The best order of 5 unequal ions in a linear harmonic trap

5 classical particles move on the x axis: 1 of kind A (charge q = 1, trap energy 0.5x²) and 4 of kind B (charge q = 1, trap energy 0.5x² − 0.1x). A pair at distance r adds qq′/r. Find the order in the ground state, and enclose its energy E₀.

Bounds, including the cost of other orders, are rounded outwards (lower ones down, upper ones up), and the closest rival's energy down and its slack up. Percentages come from the printed bounds.

In a fixed order each pair energy is convex in x′ − x, so it lies above its tangent at trial positions, a constant force qq′/r². The particles then decouple. With G the net force on one from the others and the linear term, minimizing kx²/2 − Gx, where k = q, gives E ≥ E_trial − Σ (kx − G)²/(2k) for that whole order. Take ABBBB at −1.68, −0.74, 0.08, 0.91, 1.83. For each later particle, a row gives the distance, the pair energy and the force on that particle.
A₁ | 0.94, 1.0638, 1.1317 | 1.76, 0.5682, 0.3228 | 2.59, 0.3861, 0.1491 | 3.51, 0.2849, 0.0812
B₂ | 0.82, 1.2195, 1.4872 | 1.65, 0.6061, 0.3673 | 2.57, 0.3891, 0.1514
B₃ | 0.83, 1.2048, 1.4516 | 1.75, 0.5714, 0.3265
B₄ | 0.92, 1.087, 1.1815
particle | G | kx | slack
A₁ | −1.6848 | −1.68 | 1.2×10⁻⁵
B₂ | −0.7742 | −0.74 | 0.00058
B₃ | 0.1319 | 0.08 | 0.0013
B₄ | 0.8865 | 0.91 | 0.00028
B₅ | 1.8406 | 1.83 | 5.6×10⁻⁵
The rows' pair energies sum to 2.303 + 2.2147 + 1.7762 + 1.087, and the trap adds 3.5687. The minimum for ABBBB is therefore in [10.9473, 10.9496].

trial for ABBBB | lower | upper | gap/E₀
equal spacing 0.9 from −1.7, matched to the equilibrium | 10.77 | 10.99 | 2.0%
equilibrium rounded to 0.1 | 10.887 | 10.961 | 0.68%
equilibrium rounded to 0.01 | 10.9473 | 10.9496 | 0.021%
equilibrium rounded to 0.001 | 10.949369 | 10.949402 | 0.00030%

The closest rival, BABBB, taken at −1.66, −0.75, 0.08, 0.91, 1.83, has the unbalanced forces −0.011, −0.007, 0.024, −0.026, 0.01, so it can't go below its energy less its slack, 11.0420 − 0.0008 = 11.0412. Certifying all 5 orders at their equilibria, in interval arithmetic, took under 0.01 s.
rank | order | spacings | E, at least
1 | ABBBB | 0.94, 0.83, 0.83, 0.92 | 10.949399
2 | BABBB | 0.91, 0.83, 0.83, 0.92 | 11.0419
3 | BBABB | 0.92, 0.81, 0.83, 0.92 | 11.124
4 | BBBAB | 0.92, 0.82, 0.81, 0.93 | 11.206
5 | BBBBA | 0.92, 0.82, 0.82, 0.90 | 11.298
The first equilibrium's energy is at most 10.949400. So 10.949399 ≤ E₀ ≤ 10.949400, and the ground state is ABBBB. Any other order costs at least 0.092 more, about 0.84% of E₀.